7 repelling beads joined by 8 springs

Classical beads a to g move in a plane. Each of the springs ab, ac, bc, cd, ce, de, ef, fg has the energy r²/2, and each of the 21 pairs of beads adds 1/r, r being their distance. Springs can cross. Enclose the lowest energy E₀.

Bounds are rounded outwards (lower ones down, upper ones up), the best c down, and energies in other dimensions up. Unless stated otherwise, gaps come from the printed bounds, and shares of the gap are rounded so that they add up.

For any w > 0, 1/r ≥ m(w) − wr²/2 with m = (3/2)w^(1/3), and equality at w = 1/r³. Giving each pair a weight w leaves Σ m(w) plus a quadratic form in the positions, with the matrix Ω = L − L(w), where L is the springs' graph Laplacian and L(w) that of the weights. So Ω ⪰ 0 proves E₀ ≥ Σ m(w).

Equal weights. The degrees are 2, 2, 4, 2, 3, 2, 1, and det(λ − L) = λ(λ − 3)(λ⁵ − 13λ⁴ + 60λ³ − 118λ² + 93λ − 21). Its lowest nonzero root, 0.3679, must cover the eigenvalue 7w of L(w), so w = 0.05255 (rounded down) and E₀ ≥ 11.79.

Paths. There are 8, 7, 4, 2 pairs at graph distances D = 1, 2, 3, 4. Try w = c/D³. By Cauchy–Schwarz a pair's r² is at most D times the sum of r² along a shortest path, so it loads each spring there by c/D², shared equally among such paths. The loads, divided by c, are
ef: 1 + 3/4 + 4/9 + 2/16 = 2.3194
ce: 1 + 3/4 + 3/9 + 2/16 = 2.2083
ac bc: 1 + 2/4 + 1/9 + 1/16 = 1.6736
fg: 1 + 1/4 + 2/9 + 2/16 = 1.5972
cd: 1 + 2/4 = 1.5
de: 1 + 1/4 + 1/9 = 1.3611
ab: 1
Loads up to 1 keep Ω ⪰ 0, so c ≈ 0.4311. The unrounded c gives m ≈ 1.1332, 0.5666, 0.3777, 0.2833 and E₀ ≥ 15.10. Testing Ω directly allows c = 0.5155, for 16.03.

Free weights. E is convex in the Gram matrix of the beads, so its minimum in 6 dimensions is easy to find, and its unrounded distances give the best w, here rounded down.
pairs | D | r | w | m | r in 2D
ab | 1 | 0.964 | 1.11 | 1.5531 | 0.96
ac bc | 1 | 1.197 | 0.583 | 1.2531 | 1.19–1.20
cd | 1 | 1.113 | 0.725 | 1.3475 | 1.11
ce | 1 | 1.390 | 0.372 | 1.0788 | 1.39
de | 1 | 1.055 | 0.85 | 1.4209 | 1.05
ef | 1 | 1.370 | 0.389 | 1.0950 | 1.37
fg | 1 | 1.148 | 0.66 | 1.3060 | 1.15
ad bd | 2 | 2.176 | 0.0971 | 0.6894 | 2.05–2.30
ae be | 2 | 2.508 | 0.0634 | 0.5981 | 2.43–2.59
cf | 2 | 2.740 | 0.0486 | 0.5474 | 2.75
df | 2 | 2.294 | 0.0828 | 0.6538 | 2.29
eg | 2 | 2.518 | 0.0626 | 0.5956 | 2.52
af bf | 3 | 3.803 | 0.0181 | 0.3938 | 3.67–3.95
cg | 3 | 3.883 | 0.017 | 0.3857 | 3.89
dg | 3 | 3.407 | 0.0252 | 0.4398 | 3.40
ag bg | 4 | 4.923 | 0.00838 | 0.3047 | 4.77–5.09
Ω has the diagonal 0.12, 0.12, 1.671, 0.123, 1.2, 0.783, 0.218, and exact elimination finds only the positive pivots 0.120, 0.02, 0.159, 0.004, 0.136, 0.006. So E₀ ≥ 16.901. Weights of 14 digits (<0.01 s) give 16.9092, and with the best of 150 descents in 2D,
16.9092 ≤ E₀ ≤ 16.9169.

Relative to the upper bound, the gap is 30% with equal weights, 11% with paths, 5.2% with the best c and 0.046% with free weights. The relaxed optimum spans 3 dimensions (numerically), with Σx² = 20.7, 1.18, 0.465 along its principal axes. The trial has Σx² = 20.9, 1.56. Of the gap, from unrounded values, 0.2% is the quadratic form Ω, and the tangents lose 99.8%, led by the rows of ad (58.7%), ae (16.1%) and af (14.1%). The best energies found in 1D (17.5902) and in 3D (16.9093) obey the same bound.